The hyperfine ground state of a trapped electron with 68 nuclei

A spin 1/2, S₁, has H = Σ A S₁·I (model values, MHz) with 6 × ³⁵Cl (I = 3/2, A = 10), 6 × ³⁵Cl (I = 3/2, A = 8), 8 × ³⁹K (I = 3/2, A = 4), 24 × ²³Na (I = 3/2, A = 3) and 24 × ¹⁹F (I = 1/2, A = 2). Bound the lowest energy E₀.

Bounds are rounded outwards (lower ones down, upper ones up), term by term in the sums for δ. Errors come from the printed bounds.

E₀ is at least the sum of the minima of H's parts, and for spins a ≤ b a dot product lies between −a(b+1) and ab. Nucleus by nucleus, E₀ ≥ −6×10×(1/2)×(3/2 + 1) − 6×8×(1/2)×(3/2 + 1) − 8×4×(1/2)×(3/2 + 1) − 24×3×(1/2)×(3/2 + 1) − 24×2×(1/2)×(1/2 + 1) = −301.

Call the groups' total spins S₂ to S₆. A star of bonds has no sign problem, so by Perron–Frobenius the ground state has each at its largest size, K = 6×3/2 = 9 for S₂, 6×3/2 = 9 for S₃, 8×3/2 = 12 for S₄, 24×3/2 = 36 for S₅ and 24×1/2 = 12 for S₆. Lieb–Mattis gives its total spin, S = |9 + 9 + 12 + 36 + 12 − 1/2| = 155/2. The collinear state gives E₀ ≤ −(1/2)×(10×9 + 8×9 + 4×12 + 3×36 + 2×12) = −171, and group by group E₀ ≥ −10×(1/2)×(9 + 1) − 8×(1/2)×(9 + 1) − 4×(1/2)×(12 + 1) − 3×(1/2)×(36 + 1) − 2×(1/2)×(12 + 1) = −184.5.

Slice the couplings into nested layers, each with one coupling to a sum of spins S(…):
  2 S₁·S₂ ≥ −2×(1/2)×(9 + 1) = −10
  4 S₁·S(2,3) ≥ −4×(1/2)×(18 + 1) = −38
  S₁·S(2,3,4) ≥ −1×(1/2)×(30 + 1) = −15.5
  S₁·S(2,3,4,5) ≥ −1×(1/2)×(66 + 1) = −33.5
  2 S₁·S(2…6) ≥ −2×(1/2)×(78 + 1) = −79
So E₀ ≥ −176.

For spin 1/2 and A > 0 the ground state has every group up and the central spin down, mixed with single flip-flops. Its energy is −ΣAK/2 − δ, where the secular equation reads δ = Σ A²K/(2ΣAK + 2δ − A). Here 2ΣAK = 684 and A²K = 10²×9 = 900, 8²×9 = 576, 4²×12 = 192, 3²×36 = 324, 2²×12 = 48. The right side falls with δ, so upper and lower bounds alternate, starting from half the largest A:
  δ ≤ 5 gives δ ≥ 900/684 + 576/686 + 192/690 + 324/691 + 48/692 ≥ 1.315 + 0.839 + 0.278 + 0.468 + 0.069 = 2.969
  δ ≥ 2.969 gives δ ≤ 900/679.938 + 576/681.938 + 192/685.938 + 324/686.938 + 48/687.938 ≤ 1.324 + 0.845 + 0.28 + 0.472 + 0.07 = 2.991
So E₀ ≥ −(684/4 + 2.991) = −173.991, and E₀ ≤ −173.969.

From above, couple spins of sizes a and b to c (a ⊗ b → c), step by step. In a coupled state Sᵢ acts as gᵢS(X) (projection theorem), with g = 1 at first. Joining X to Y adds the energy G times the product S(X)·S(Y), where G = Σ A gᵢgⱼ over the bonds between them:
  Align S(2,3,4,5) to 66: g = 3/22 for spin 9, 2/11 for spin 12 and 6/11 for spin 36.
  S₁ with S(2,3,4,5), 1/2 ⊗ 66 → 131/2: product (4355.75 − 0.75 − 4422)/2 = −33.5, G = 10×(3/22) + 8×(3/22) + 4×(2/11) + 3×(6/11) = 53/11, energy −3551/22; g scales by (0.75 − 33.5)/4355.75 = −1/133 and 134/133.
  S(1…5) with S₆, 131/2 ⊗ 12 → 155/2: product (6083.75 − 4355.75 − 156)/2 = 786, G = 2×(−1/133) = −2/133, energy −1572/133.
So E₀ ≤ −3551/22 − 1572/133 < −173.22, with S = 155/2.

Diagonalizing 6 states certifies −173.9895 ≤ E₀ ≤ −173.9894 MHz. Measured from the upper end, and relative to the 2.9894 that it gains below the collinear state, the errors are 4249% for nuclei, 352% for groups, 67% for layers, 0.054% for δ's lower bound on E₀ and 26% for the coupled state. At total Sᶻ = 155/2, ⟨Sᶻ⟩ ≈ −0.491 for S₁, 8.996 for S₂, 8.998 for S₃, 11.999 for S₄, 35.999 for S₅ and 12.000 for S₆, which add up to it apart from rounding.